Quantum Max Cut on a graph with 7 vertices and 14 edges

On 7 qubits, hᵢⱼ = (1 − SWAPᵢⱼ)/2 projects on a singlet. Bound the top eigenvalue λ of Σ hᵢⱼ over the 14 edges 1–2, 1–4, 2–3, 2–4, 2–5, 2–6, 2–7, 3–4, 4–5, 4–6, 4–7, 5–6, 5–7, 6–7.

Bounds are rounded outwards (lower ones down, upper ones up). Percentages come from the printed bounds, and the share of λ that the matching achieves is rounded down.

Any state's score bounds λ from below. A maximum cut, {1,3,5,6,7} | {2,4}, misses 2–4, 5–6, 5–7, 6–7, and scores 10/2 as a product state. Singlets on the matching 1–2, 4–6, 5–7 leave 1/4 on the other edges, and score 3 + 11/4 = 5.75.

From above, a star of d edges has Σh ≤ (d+1)/2, so the positive parts of 2⟨h⟩ − 1 form a fractional matching. Its dual, yᵢ + yⱼ ≥ 1 with y = 1/2 on every vertex, gives λ ≤ (14 + 3.5)/2 = 8.75.

Squares of Hermitian operators are nonnegative, and expand by h² = h and {hᵢⱼ, hᵢₖ} = (hᵢⱼ + hᵢₖ − hⱼₖ)/2. Images are under the 24 symmetries generated by (6 7), (1 3), (5 6) and (2 4).
  (8 − 3(h₁₂ + h₂₃ + h₂₅ + h₂₆ + h₂₇) − 5h₂₄)² ≤ 64 − 13.5(h₁₂ + h₂₃ + h₂₅ + h₂₆ + h₂₇) − 17.5h₂₄ − 7.5(h₁₄ + h₃₄ + h₄₅ + h₄₆ + h₄₇) − 4.5(h₅₆ + h₅₇ + h₆₇) (non-edges dropped), weight 1, 2 images
  (3 − 2(h₅₆ + h₅₇ + h₆₇))² = 9 − 6(h₅₆ + h₅₇ + h₆₇), weight 2
The weighted sum is ≥ 0, with constant 2×64 + 2×9 = 146. Dropping non-edges, each coefficient of −h should reach 21:
  1–2, 1–4, 2–3, 3–4: 13.5 + 7.5 = 21
  2–4: 2×17.5 = 35
  2–5, 2–6, 2–7, 4–5, 4–6, 4–7: 13.5 + 7.5 = 21
  5–6, 5–7, 6–7: 2×4.5 + 2×6 = 21
So λ ≤ 146/21 < 6.9524.

Diagonalization certifies 6.49999 ≤ λ ≤ 6.50001. Measured from the lower end, the stars are 35% off and these squares 7.0%. At level k of a hierarchy, a semidefinite program finds the best sum of squares of degree-k polynomials in Paulis or swaps:
  Pauli level 1 (6 moments): λ ≤ 8.3751, 29% off
  swap level 1 (20 moments): λ ≤ 6.50001, <0.001% off
  Pauli level 2 (20 moments): λ ≤ 6.50001, <0.001% off
  swap level 2 (31 moments, 0.1 s): λ ≤ 6.50001, <0.001% off

Total spin 7/2 scores 0. For each lower total spin S, the top eigenvalue, and its bound from swap level 1 with ⟨hS²⟩ = S(S+1)⟨h⟩ imposed:
  S = 5/2, irrep [6,1], dimension 7 − 1 = 6: 3.5; bound 3.501
  S = 3/2, irrep [5,2], dimension 21 − 7 = 14: 6; bound 6.001
  S = 1/2, irrep [4,3], dimension 35 − 21 = 14: 6.5; bound 6.501
Only S = 1/2 has a bound reaching λ.

By the printed squares alone, the matching achieves 5.75/6.9524 ≥ 82.7% of λ.